Three proposed lower bounds for masses 9, 1 and ∞ and charges −1, −2 and 3

In the 3D continuum (ħ = 1), three particles with masses 9, 1 and ∞ and charges −1, −2 and 3 have
H = p₁²/18 + p₂²/2 + 2/r₁₂ − 3/r₁₃ − 6/r₂₃.
E is the bottom of the spectrum, with particle 3 fixed.
Test these claims.
(a) The exact ground state has ⟨1/r₁₂⟩ ≥ 1/(⟨r₁₃⟩ + ⟨r₂₃⟩), and 1s orbitals have ⟨r⟩ = 1/18 and 1/4, so E ≥ −117/2 + 2/(1/18 + 1/4).
(b) 1/r₁₂ ≥ 1/(r₁₃ + r₂₃) ≥ (1/r₁₃ + 1/r₂₃)/4 lowers both attractions by 1/2, so E ≥ −9·(5/2)²/2 − (11/2)²/2.
(c) In exp(−27r₁₃ − 6r₂₃), H has a mean of −47.2213 and a variance of 107.7. Free particles have energy 0, so by Temple's inequality E ≥ −47.2213 − 107.7/47.2213.

Final and intermediate bounds are rounded outwards (lower ones down, upper ones up) unless marked otherwise, with their coefficients rounded in the safe direction and a claim's variance up. The gap comes from the printed bounds.

1. A trial state. Any state's mean energy bounds E from above. Put r₁₂ = x + y, r₁₃ = x + z, r₂₃ = y + z, with volume r₁₂r₁₃r₂₃ dx dy dz. For the weight exp(−αx − βy − γz), let Π = αβγ. In units of 1/Π³, the overlap (the integral of 1) is 2(α + β + γ)(αβ + αγ + βγ) − 4Π, and the integral of 1/r₁₂ is 2α²β² + (α + β + γ)Π. By parts, ψ = e^(−F) has ⟨p²⟩ = ⟨∇²F⟩/2. Take ψ = exp(−13r₁₃/2 − r₂₃).
ψ² has (α, β, γ) = (13, 2, 15), Π = 390 and overlap 2·30·251 − 4·390 = 13500. 1/r₁₂ gives 2·26² + 11700 = 13052, 1/r₁₃ gives 2·195² + 11700 = 87750 and 1/r₂₃ gives 2·30² + 11700 = 13500.
Then p₁² gives (13/2)·87750 = 570375 and p₂² gives 13500. The kinetic energy is (1/18)·570375 + (1/2)·13500 = 76875/2 and the net attraction is −2·13052 + 3·87750 + 6·13500 = 318146.
Multiplying the exponents by λ gives ⟨H⟩ ≤ 2.8473λ² − 23.566λ. At λ ≈ 4.138, E ≤ −23.566²/(4·2.8473) ≤ −48.76.

2. A bound that holds. Without 2/r₁₂ the ground state is exp(−27r₁₃ − 6r₂₃), at −81/2 − 18 = −117/2, and the next level is 27/2 higher. The bare ground state has ⟨r₁₂⟩ = 3/54 + 3/12 − (3·27² + 7·27·6 + 3·6²)/(2·33³) ≤ 0.2579, so by Cauchy–Schwarz 2/r₁₂ is at least 2/0.2579 times its projector. That lifts this one state and leaves the next level where it is.
E ≥ −117/2 + min(2/0.2579, 27/2) ≥ −50.75.

3. The claims.
(a) comes to −51.95 (rounded up). That's true, as E ≥ −50.75, but the argument fails. Those radii belong to the bare orbitals, and nothing here bounds the exact state's.
(b) comes to −43.25, and is false: the trial state lies at least 5.51 below it. The second inequality is reversed: at the radii 1/27 and 1/3 its sides are 2.7 and 7.5.
(c) comes to about −49.50, which the bounds here don't decide. The argument fails. Temple needs the rest of the spectrum to lie above 0, but a continuum already starts at −81/2.

Result: −50.75 ≤ E ≤ −48.76. The gap is 4.1% of the trial state's total binding, 48.76.